A waveguide of width 3 with two bulges

x | 0 | 2 | 4 | 6 | 8 | 14 | 20 | 21 | 27 | 33 | 35 | 37
ceiling | 3 | 7 | 4 | 5 | 1 | −1 | 0 | 0 | −2 | 0 | 0 | 2
floor | 0 | 1 | 1 | 1 | 0 | −2 | −3 | −2 | −3 | −2 | −1 | −1

Two hard walls run straight between these heights, and level beyond them. Bound the eigenvalues λₙ of −∇² below the continuum.

Bounds are rounded outwards (lower ones down, upper ones up), and all levels with the potential V are rounded down. Gaps and percentages come from the printed numbers.

The continuum's edge is π²/9 = 1.096623. A cross-section of width w costs at least V = π²/w², so the lowest level of −f″ + Vf is a lower bound. Trial states f(x) times the local transverse ground state instead see W = V + (π²(a² + ab + b²)/3 + (a − b)²/4)/w², where a and b are the floor's and ceiling's slopes. So every level of −f″ + Wf is an upper bound (Born–Huang).

x | w | a, b | Ww²
0 to 2 | 3 to 6 | 1/2, 2 | 11π²/4 + 9/16 = 27.70
2 to 4 | 6 to 3 | 0, −3/2 | 7π²/4 + 9/16 = 17.83
4 to 6 | 3 to 4 | 0, 1/2 | 13π²/12 + 1/16 = 10.75
6 to 8 | 4 to 1 | −1/2, −2 | 11π²/4 + 9/16 = 27.70
8 to 14 | 1 | −1/3, −1/3 | 10π²/9 = 10.97
14 to 20 | 1 to 3 | −1/6, 1/6 | 109π²/108 + 1/36 = 9.989
20 to 21 | 3 to 2 | 1, 0 | 4π²/3 + 1/4 = 13.41
21 to 27 | 2 to 1 | −1/6, −1/3 | 115π²/108 + 1/144 = 10.52
27 to 33 | 1 to 2 | 1/6, 1/3 | 115π²/108 + 1/144 = 10.52
33 to 35 | 2 to 1 | 1/2, 0 | 13π²/12 + 1/16 = 10.75
35 to 37 | 1 to 3 | 0, 1 | 4π²/3 + 1/4 = 13.41

At the energy edge − κ², the solution that decays on the left starts with f′/f = κ. By Sturm, a level lies lower exactly if f has a node or ends with f′/f < −κ. In unit steps, integrate with each step's least V at κ = 0.74, and with its largest W at κ = 0. The integration carries unrounded values.

to x | w there | least V | f′/f | largest W | f′/f
1 | 9/2 | 0.487 | 0.386 | 3.078 | 1.249
2 | 6 | 0.274 | 0.058 | 1.368 | 0.698
3 | 9/2 | 0.274 | −0.231 | 0.881 | 0.265
4 | 3 | 0.487 | −0.384 | 1.982 | 0.793
5 | 7/2 | 0.806 | −0.228 | 1.195 | 0.502
6 | 4 | 0.617 | −0.208 | 0.878 | 0.173
7 | 5/2 | 0.617 | −0.177 | 4.433 | 1.750
8 | 1 | 1.579 | 0.695 | 27.704 | 5.2
9 | 1 | 9.870 | 3.044 | 10.966 | 3.144
10 | 1 | 9.870 | 3.053 | 10.966 | 3.142
11 | 1 | 9.870 | 3.053 | 10.966 | 3.142
12 | 1 | 9.870 | 3.053 | 10.966 | 3.142
13 | 1 | 9.870 | 3.053 | 10.966 | 3.142
14 | 1 | 9.870 | 3.053 | 10.966 | 3.142
15 | 4/3 | 5.552 | 2.245 | 9.989 | 2.982
16 | 5/3 | 3.553 | 1.747 | 5.619 | 2.137
17 | 2 | 2.467 | 1.405 | 3.596 | 1.601
18 | 7/3 | 1.813 | 1.151 | 2.497 | 1.217
19 | 8/3 | 1.388 | 0.950 | 1.835 | 0.914
20 | 3 | 1.097 | 0.783 | 1.405 | 0.652
21 | 2 | 1.097 | 0.750 | 3.352 | 1.444
22 | 11/6 | 2.467 | 1.334 | 3.129 | 1.427
23 | 5/3 | 2.936 | 1.535 | 3.786 | 1.631
24 | 3/2 | 3.553 | 1.727 | 4.674 | 1.885
25 | 4/3 | 4.386 | 1.954 | 5.915 | 2.191
26 | 7/6 | 5.552 | 2.233 | 7.726 | 2.572
27 | 1 | 7.251 | 2.587 | 10.516 | 3.068
28 | 7/6 | 7.251 | 2.589 | 10.516 | 3.069
29 | 4/3 | 5.552 | 2.240 | 7.726 | 2.577
30 | 3/2 | 4.386 | 1.964 | 5.915 | 2.200
31 | 5/3 | 3.553 | 1.740 | 4.674 | 1.898
32 | 11/6 | 2.936 | 1.553 | 3.786 | 1.649
33 | 2 | 2.467 | 1.395 | 3.129 | 1.438
34 | 3/2 | 2.467 | 1.386 | 4.780 | 1.907
35 | 1 | 4.386 | 1.946 | 10.755 | 3.105
36 | 2 | 2.467 | 1.415 | 13.409 | 3.509
37 | 3 | 1.097 | 0.854 | 3.352 | 1.563

The first ends above −0.74 with no node, so no level is below 0.5490. The second fails to show binding. These and finer steps give these levels, where with V only the first is a bound:

step | levels with V | with W
1 | 0.5596, 0.9993 | unbound
1/4 | 0.6461, 1.09492 | unbound
1/32 | 0.6774 | unbound

Cutting off a lead 1.5 widths down with a Robin wall of coefficient κ leaves a tail that costs at least its threshold minus κ². So λₙ is at least the smaller of that and the cut region's n-th level, which finite elements bound by Lehmann–Goerisch. The same functions, with tails that decay at the rate κ, give upper bounds. Binding is the edge minus the upper bound.

n | κ | lower | upper | binding/edge | gap/binding
1 | 0.4304 | 0.911316 | 0.911325 | 16.9% | 0.0049%

Neumann cuts at x = 0 and 37 leave level 2 at or above 1.384, so exactly one level lies below the edge. Of the binding energy of λ₁, in steps of 1/32, V gives 226%, and W gives nothing.